A Delsarte–Yudin test of the axes through an eigenspace embedding of the Johnson graph J(8, 4) as a ground state of exp(−4r²) on ℝP²⁷

N = 35 undirected axes in ℝ²⁸ act as classical particles. Two at an angle θ have the distance r = sin θ. The energy E sums exp(−4r²) over all 595 pairs, and E₀ is its minimum. The candidate is the axes through the vertices of the Johnson graph J(8, 4), which is distance-regular with intersection array {16, 9, 4, 1; 1, 4, 9, 16}, projected on the eigenspace −2 of its adjacency matrix and normalized.

Bounds are rounded outwards (lower ones down, upper ones up). Unlike other decimals, differences from a bound (also as percentages) use its printed value.

A vertex has 16, 36, 16, 1 others at graph distances 1, 2, 3, 4. The eigenvalue equation for the inner products t_i at distance i reads 16t₁ = −2, 1 + 6t₁ + 9t₂ = −2t₁, 4t₁ + 8t₂ + 4t₃ = −2t₂, 9t₂ + 6t₃ + t₄ = −2t₃, so they are −1/8, 0, 1/8, −1. Their squares sum to 5/2 over all vertices, which confirms the dimension 70/(5/2) = 28. Opposite points share an axis, so the counts at ± each inner product are added and halved.

With t = cos²θ, a pair has f(t) = exp(4t − 4). The zonal polynomials of ℝP²⁷ are P₁ = (28t − 1)/27, P₂ = (320t² − 60t + 1)/261, P₃ = (13056t³ − 5440t² + 480t − 5)/8091, … Decimals are calculated from unrounded values, and then rounded.
t | partners n | f | P₁ | P₂ | P₃
0 | 18 | 0.01831564 | −1/27 | 1/261 | −5/8091
1/64 | 16 | 0.0194969 | −1/48 | 1/1856 | 139/920576
So E/N = ½ Σ n f = 0.320816. The candidate's structure factors S_k = 1 + Σ n P_k are S₁ = 0, S₂ = 125/116, S₃ = 57035/57536, so it's a 1-design. Any configuration's S_k are sums of squares, and for h = Σ c_k P_k,
2E/N = 35c₀ − h(1) + Σ n (f − h) + Σ_(k≥1) c_k S_k.
A bound needs h ≤ f and c₁, c₂, … ≥ 0.

Interpolating f at its own 0, 1/64, 1/64 gives Newton coefficients 0.01831564, 0.07560046, 0.1527758, and h = 0.02147603 + 0.09822099 P₁ + 0.1246078 P₂. It proves E₀/N ≥ 0.25367, and misses the candidate by (c₂S₂)/2 ≈ 0.0671.

With S₁ = 0 the 34 partners have the mean t = 1/136, so Jensen's inequality suggests a tangent there. At t = 1/136, f = 0.01886233 and f′ = 0.07544934, so the tangent is h = 0.02100218 + 0.07275472 P₁. The slack f − h = (t − 1/136)² f⁽²⁾(ξ)/2 is nonnegative, like every derivative of f. Hence E₀/N ≥ (35c₀ − h(1))/2 ≈ (35 × 0.02100218 − 0.0937569)/2, and
0.320659 ≤ E₀/N ≤ 0.320816.

These bounds differ by 0.000157, which is 0.34% of the 0.0463 saved over random positions. Of the slack, 46.5% comes from t = 0 and 53.5% from t = 1/64. The candidate is not a ground state: numerical descent reaches a verified E/N ≤ 0.320716, which is below the candidate's E/N by 0.000100, or 64% of the gap. So 0.320659 ≤ E₀/N ≤ 0.320716.